The monomer–dimer gas on a three-dimensional net with coordination 4 and 5

The infinite net has sites A, B, C and D in each cell (r₁,r₂,r₃). The bonds are A–B, A–C, A–C(0,−1,0), A–C(0,0,−1), B–C(−1,0,0), B–D, B–D(0,−1,0), B–D(0,−1,−1), C–D and their translates, where a bare letter means cell 0. Dimers cover bonds, no two sharing a site, with activity z = 1/2. Bound the pressure p = lim (ln Z)/N per site.

Bounds are rounded outwards (lower ones down, upper ones up). Gaps and percentages come from the printed numbers.

By Heilmann–Lieb the matching polynomial's roots are real, with squares x ≤ 4(5 − 1) = 16. So p is the mean of g(x) = ½ ln(1 + (1/2)x), whose derivatives alternate in sign. By Godsil, ⟨xᵏ⟩ counts closed walks of length 2k on the tree of self-avoiding paths.

From A or D, the paths of 1, 2, … steps number 4, 16, 52, 188, 640, and the closed walks of 2, 4, … steps 4, 4² + 4×4 = 32, 4³ + 2×4×16 + 4×4² + 52 = 308, then 3240 and 35940.
From B or C, the paths of 1, 2, … steps number 5, 16, 60, 200, 704, and the closed walks of 2, 4, … steps 5, 5² + 4×3 + 4 = 41, 5³ + 2×5×16 + 4×3² + 4² + 60 = 397, then 4185 and 46469.
With two rings of 4 bonds per cell, the mean first departs from that on the tree of all non-reversing paths at k = 4: 7433/2 − 8×2/4 = 7425/2.

For k = 0, 1, …, the moments mₖ = ⟨xᵏ⟩ begin 1, 9/2, 73/2, 705/2, 7425/2, 82409/2, 947521/2, 11175285/2. The means of (16 − x)xᵏ begin 23/2, 71/2, 463/2, 3855/2, 36391/2, 371023/2.

A Gauss, Radau or Lobatto rule replaces the spectrum by a few weighted nodes with the same moments up to order K, fixing none, one or both ends of x's range as nodes. The others are the roots of a polynomial that is orthogonal under the weight which vanishes at those ends. The rule integrates a Hermite interpolant of g, whose remainder has one sign, so rules with a node at 0 give lower bounds and the others upper bounds.
K = 1: Lobatto gives (23/32) g(0) + (9/32) g(16), so p ≥ 0.308.
   Gauss gives g(9/2), so p ≤ 0.590.
K = 2: Radau gives (65/146) g(0) + (81/146) g(73/9), so p ≥ 0.449.
   Radau gives (529/594) g(71/23) + (65/594) g(16) ≈ 0.416 + 0.120, so p ≤ 0.536.
K = 3: Lobatto gives (701/1852) g(0) + 0.5743 g(463/71) + (127/2692) g(16) ≈ 0 + 0.416 + 0.052, so p ≥ 0.468.
   Gauss, from the roots of 65x² − 753x + 1016, gives 0.6526 g(1.559) + 0.3474 g(10.03) ≈ 0.188 + 0.312, so p ≤ 0.500.
K = 4: Radau, from the roots of 127x² − 1920x + 5625, gives 0.2881 g(0) + 0.4789 g(3.975) + 0.2330 g(11.14) ≈ 0 + 0.262 + 0.219, so p ≥ 0.481.
   Radau, from the roots of 701x² − 6974x + 7417, gives 0.5838 g(1.211) + 0.3947 g(8.738) + 0.02152 g(16) ≈ 0.138 + 0.332 + 0.024, so p ≤ 0.494.
K = 5: Lobatto, from the roots of 7417x² − 99862x + 248501, gives 0.2590 g(0) + 0.450045 g(3.29465) + 0.28099 g(10.169) + 0.009985 g(16) ≈ 0 + 0.21907 + 0.25370 + 0.01097, so p ≥ 0.4837.
   Gauss, from the roots of 3241x³ − 60230x² + 273669x − 175568, gives 0.4696 g(0.7650) + 0.36512 g(5.9820) + 0.16530 g(11.837) ≈ 0.07605 + 0.25267 + 0.15986, so p ≤ 0.4886.
K = 6: Radau, from the roots of 21946x³ − 484439x² + 3011154x − 4581533, gives 0.2133 g(0) + 0.379879 g(2.25769) + 0.28465 g(7.5197) + 0.12213 g(12.297) ≈ 0 + 0.14351 + 0.22206 + 0.12011, so p ≥ 0.4856.
   Radau, from the roots of 85808x³ − 1453701x² + 5843486x − 3157121, gives 0.43152 g(0.63761) + 0.35729 g(5.1940) + 0.20651 g(11.110) + 0.004677 g(16) ≈ 0.05971 + 0.22868 + 0.19414 + 0.00514, so p ≤ 0.4877.

Gaps are relative to the last row's midpoint, p ≈ 0.487, and some odd K are skipped.
K | p ≥ | p ≤ | gap/p
6 | 0.4856 | 0.4877 | 0.43%
7 | 0.48605 | 0.48688 | 0.17%
8 | 0.48637 | 0.48673 | 0.074%
10 | 0.486496 | 0.486562 | 0.014%
12 | 0.486518 | 0.486532 | 0.0029%
14 | 0.4865230 | 0.4865256 | 0.00053%
These rules and 14 exact moments took 4 s. The Mayer series begins 9/8 − 73/32 + 235/32 − 7425/256 ≈ −22.82, with growing terms. Over a range of z, K = 8 gives:
z | p ≥ | p ≤
1/8 | 0.198392 | 0.198394
1/4 | 0.321420 | 0.321447
1/2 | 0.48637 | 0.48673
1 | 0.6901 | 0.6927
2 | 0.925 | 0.936
5 | 1.268 | 1.306

The covered share of the sites is ρ = ⟨zx/(1 + zx)⟩. Its derivatives in x alternate too, and the rules without the top node are Padé approximants. These are the first few.
ρ ≤ 9z/(2 + 9z) ≤ 0.6924
ρ ≥ 81z/(18 + 146z) ≥ 0.4450
ρ ≤ (585z + 2032z²)/(130 + 1506z + 2032z²) ≤ 0.5755
ρ ≥ (1143z + 8009z²)/(254 + 3840z + 11250z²) ≥ 0.5161
ρ ≤ (29169z + 305477z² + 351136z³)/(6482 + 120460z + 547338z² + 351136z³) ≤ 0.5450
K = 14 gives 0.535703 ≤ ρ ≤ 0.535730. The Bethe approximation, which ignores rings, gives p ≈ 0.48632, and that lies 0.042% of p below the lower bound.